Density-matrix bounds for H₂CAsH as it twists about C–As, (8e, 7o)

The model geometry is planar Cs, with these bond lengths in Å: C–As 1.78; C–H1 1.09; C–H2 1.09; As–H3 1.53. Angles: H1–C–As 120°, H2–C–As 125°, H3–As–C 96°. Dihedral: H1–C–As–H3 180°. From there the two halves turn rigidly about C–As, until the dihedral H1–C–As–H3 is θ = 180°, 160°, 140°, 125°, 110°, 100° and 90°. At each point H is the Coulomb Hamiltonian of 8 electrons in the 7 natural orbitals of a singlet CASSCF/def2-SVP solution, with 17 inner orbitals kept full. This finite model is defined by its integrals in double precision, and its lower bounds say nothing about the continuum.

Orbitals at 180° (main atomic weights):
1: mainly s; As 4s 80%
2: σ(C–As, As–H3); As 4p 59%, H3 1s 19%
3: σ(C–As, As–H3); As 4p 40%, H3 1s 28%, C 2p 22%
4: π(C–As); As 4p 50%, C 2p 49%
5: π*(C–As); C 2p 51%, As 4p 49%
6: σ*(C–As, As–H3); As 4p 56%, H3 1s 25%
7: σ*(C–As, As–H3); As 4p 34%, H3 1s 21%, As 4s 17%

E(θ) is H's lowest singlet eigenvalue, in millihartree (mEh) from −2273.453 hartree. The correlation energy will mean its depth below the restricted Hartree–Fock solution of H that is reached from Φ, the closed-shell determinant of these orbitals with most weight in that state. How do the lower bounds hold up along this path, and do MP2 or coupled cluster fall below them?

Energy bounds are rounded outwards (lower ones down, upper ones up), and MP2, CCSD and CCSD(T) energies towards E. The bounds' gaps, and the percentages that follow, come from the printed numbers.

⟨H⟩ is linear in the one- and two-electron density matrices (the moments), so its minimum under conditions that every state obeys is a lower bound, here certified in interval arithmetic. The minimizing moments are called the optimum. With annihilators a, occupations n = a†a and their total N, ⟨B†B⟩ ≥ 0 for any linear combination B of monomials aa (D), a†a† (Q) or a†a (G). For aaa (T1) or a†aa (T2), the three-electron terms cancel in ⟨B†B + BB†⟩ ≥ 0. The moments are spin-invariant, and obey the sum rules ⟨X(N − 8)⟩ = ⟨XS_z⟩ = 0 for X = 1 or a†a.

Full CI gives the trial state Ψ, which is numerically exact, so the gaps below are the lower bounds' own slack.
θ | natural occupations | weight of Φ | correlation energy | E ≤
180° | 1.99 1.97 1.97 1.89 0.12 0.03 0.03 | 0.91 | 79.3 | −79.390
160° | 1.99 1.97 1.97 1.88 0.12 0.03 0.03 | 0.91 | 80.2 | −74.100
140° | 1.99 1.97 1.97 1.86 0.15 0.03 0.03 | 0.90 | 83.2 | −58.650
125° | 1.99 1.97 1.97 1.81 0.20 0.03 0.03 | 0.87 | 87.6 | −41.347
110° | 1.99 1.97 1.96 1.69 0.32 0.04 0.03 | 0.81 | 95.8 | −21.267
100° | 1.99 1.98 1.96 1.46 0.54 0.04 0.03 | 0.70 | 107 | −9.242
90° | 1.99 1.98 1.96 1.01 0.99 0.04 0.03 | 0.47 | 130 | −3.743

Lower bounds, with each gap as a share of the correlation energy:
θ | DQ | DQG | DQG+T1 | DQG+T1+T2
180° | −239.6 (202%) | −87.61 (10%) | −82.62 (4.1%) | −79.628 (0.30%)
160° | −235.4 (201%) | −82.55 (11%) | −77.44 (4.2%) | −74.343 (0.30%)
140° | −222.8 (197%) | −67.83 (11%) | −62.31 (4.4%) | −58.911 (0.31%)
125° | −208.3 (191%) | −51.45 (12%) | −45.37 (4.6%) | −41.630 (0.32%)
110° | −191.0 (177%) | −32.67 (12%) | −25.73 (4.7%) | −21.604 (0.35%)
100° | −179.4 (159%) | −21.57 (12%) | −13.87 (4.3%) | −9.640 (0.37%)
90° | −172.3 (130%) | −16.34 (9.7%) | −8.11 (3.4%) | −4.085 (0.26%)
mean seconds | 0.2 | 0.4 | 0.7 | 6.3

Next is the DQG optimum, uncertified. An eigenvalue is the least value of a condition's mean square over B with coefficients of norm 1 (– if above −10⁻⁵).
θ | DQG gap | largest difference from Ψ's occupations | T1 eigenvalue | T2 eigenvalue | gap closed by T1
180° | 8.22 | 0.020 | −0.0069 | −0.011 | 61%
160° | 8.45 | 0.021 | −0.0070 | −0.011 | 60%
140° | 9.18 | 0.025 | −0.0072 | −0.011 | 60%
125° | 10.103 | 0.029 | −0.0074 | −0.011 | 60%
110° | 11.403 | 0.032 | −0.0078 | −0.012 | 61%
100° | 12.328 | 0.026 | −0.0087 | −0.013 | 62%
90° | 12.597 | 0.012 | −0.0088 | −0.013 | 65%

At 180°, Ψ has the leading weights |2222000⟩ 0.914, |2220200⟩ 0.046, |2112011⟩ 0.0075 (digits are occupations of that point's natural orbitals, in order). The DQG optimum violates T1, for example on orbitals 1 [mainly s], 2, 3 [σ(C–As, As–H3)] and 6, 7 [σ*(C–As, As–H3)]. Take B₁ = a₆↑a₂↑a₁↓ and B₂ = a₇↑a₃↑a₁↓ (braces are anticommutators).
rounded mean of | Ψ | DQG
{B₁†, B₁} = n₁↓n₂↑n₆↑ + (1−n₁↓)(1−n₂↑)(1−n₆↑) = 1 − n₁↓ − n₂↑ − n₆↑ + n₁↓n₂↑ + n₁↓n₆↑ + n₂↑n₆↑ | 0.0095 | 0.0074
{B₂†, B₂} = n₁↓n₃↑n₇↑ + (1−n₁↓)(1−n₃↑)(1−n₇↑) | 0.0067 | 0.0043
{B₁†, B₂} = [n₁↓ + (1−n₁↓)]a†₂↑a†₆↑a₇↑a₃↑ = a†₂↑a†₆↑a₇↑a₃↑ | 0.0068 | 0.0068
In the last column the cross term's size exceeds the Cauchy–Schwarz limit √(0.0074×0.0043) = 0.0056. For B = B₁ − B₂, ⟨B†B + BB†⟩ = 0.0074 + 0.0043 − 2×0.0068 = −0.0019, against 0.0026 in Ψ. Alone, this 2×2 block gives E ≥ −87.53, closing 1.0% of the gap.

That optimum also violates T2, for example on orbitals 2, 3 [σ(C–As, As–H3)], 5 [π*(C–As)] and 6, 7 [σ*(C–As, As–H3)]. Take B₁ = a†₅↓a₆↑a₂↑ and B₂ = a†₅↓a₇↑a₃↑.
rounded mean of | Ψ | DQG
{B₁†, B₁} = n₂↑(1−n₅↓)n₆↑ + (1−n₂↑)n₅↓(1−n₆↑) = n₅↓ − n₂↑n₅↓ + n₂↑n₆↑ − n₅↓n₆↑ | 0.0094 | 0.0060
{B₂†, B₂} = n₃↑(1−n₅↓)n₇↑ + (1−n₃↑)n₅↓(1−n₇↑) | 0.0074 | 0.0045
{B₁†, B₂} = [(1−n₅↓) + n₅↓]a†₂↑a†₆↑a₇↑a₃↑ = a†₂↑a†₆↑a₇↑a₃↑ | 0.0068 | 0.0068
In the last column the cross term's size exceeds the Cauchy–Schwarz limit √(0.0060×0.0045) = 0.0052. For B = B₁ − B₂, ⟨B†B + BB†⟩ = 0.0060 + 0.0045 − 2×0.0068 = −0.0031, against 0.0032 in Ψ. Alone, this 2×2 block gives E ≥ −87.54, closing 0.9% of the gap.

At 90°, where the DQG gap is largest in mEh, Ψ has the leading weights |2222000⟩ 0.474, |2220200⟩ 0.467, |2221100⟩ 0.018. The DQG optimum violates T1, for example on orbitals 1 [on As], 3 [σ(As–H3)] and 6 [σ*(As–H3)]. For B = a₆↑a₃↓a₁↑, {B†, B} = n₁↑n₃↓n₆↑ + (1−n₁↑)(1−n₃↓)(1−n₆↑) = 1 − n₁↑ − n₃↓ − n₆↑ + n₁↑n₃↓ + n₁↑n₆↑ + n₃↓n₆↑ has the mean 0.0039 in Ψ, but −0.0014 in that optimum. Alone, this inequality gives E ≥ −16.26, closing 0.6% of the gap.

That optimum also violates T2, for example on orbitals 2 [σ(C–As)], 6 [σ*(As–H3)] and 7 [σ*(C–As)]. Take B₁ = a†₇↓a₆↑a₂↑ and B₂ = a†₆↓a₇↑a₂↑.
rounded mean of | Ψ | DQG
{B₁†, B₁} = n₂↑n₆↑(1−n₇↓) + (1−n₂↑)(1−n₆↑)n₇↓ = n₇↓ + n₂↑n₆↑ − n₂↑n₇↓ − n₆↑n₇↓ | 0.0225 | 0.0205
{B₂†, B₂} = n₂↑(1−n₆↓)n₇↑ + (1−n₂↑)n₆↓(1−n₇↑) | 0.0040 | 0.0005
{B₁†, B₂} = −[n₂↑ + (1−n₂↑)]a†₆↑a†₆↓a₇↓a₇↑ = −a†₆↑a†₆↓a₇↓a₇↑ | −0.0027 | −0.0060
In the last column the cross term's size exceeds the Cauchy–Schwarz limit √(0.0205×0.0005) = 0.0032. For B = B₁ + 3B₂, ⟨B†B + BB†⟩ = 0.0205 + 9×0.0005 − 6×0.0060 = −0.0110, against 0.0423 in Ψ. Alone, this 2×2 block gives E ≥ −16.30, closing 0.3% of the gap.

MP2, CCSD (iterated from the CISD amplitudes) and CCSD(T) are floating-point values for the same H, on the restricted Hartree–Fock solution that Φ relaxes to. A value below a lower bound is marked with the first rung that shows it. Unmarked values lie above E.
θ | HOMO–LUMO gap (hartree) | MP2 | CCSD | CCSD(T)
180° | 0.46 | −58.5 | −78.74 | −79.04
160° | 0.44 | −52.6 | −73.42 | −73.73
140° | 0.41 | −35.1 | −57.88 | −58.25
125° | 0.37 | −14.4 | −40.44 | −40.91
110° | 0.32 | 12.9 | −20.07 | −20.83
100° | 0.28 | 35.7 | −7.62 | −9.189
90° | 0.25 | 64.2 | −1.7 | −8.9 < DQG+T1
CCSD(T) is below this H's exact energy at 90°, by at least −4.085 − (−8.9) = 4.815 mEh (3.7% of the correlation energy).

One point's lower bound and another's upper bound enclose E(90°) − E(180°), which the trial energies put at 75.647.
conditions | at least | at most | width over that
DQG | −16.34 − (−79.390) = 63.05 | −3.743 − (−87.61) = 83.867 | 28%
DQG+T1 | −8.11 − (−79.390) = 71.28 | −3.743 − (−82.62) = 78.877 | 10%
DQG+T1+T2 | −4.085 − (−79.390) = 75.305 | −3.743 − (−79.628) = 75.885 | 0.77%
DQG+T1 proves that 180° is the lowest of these points in this orbital space, whereas DQG cannot rule out 160°.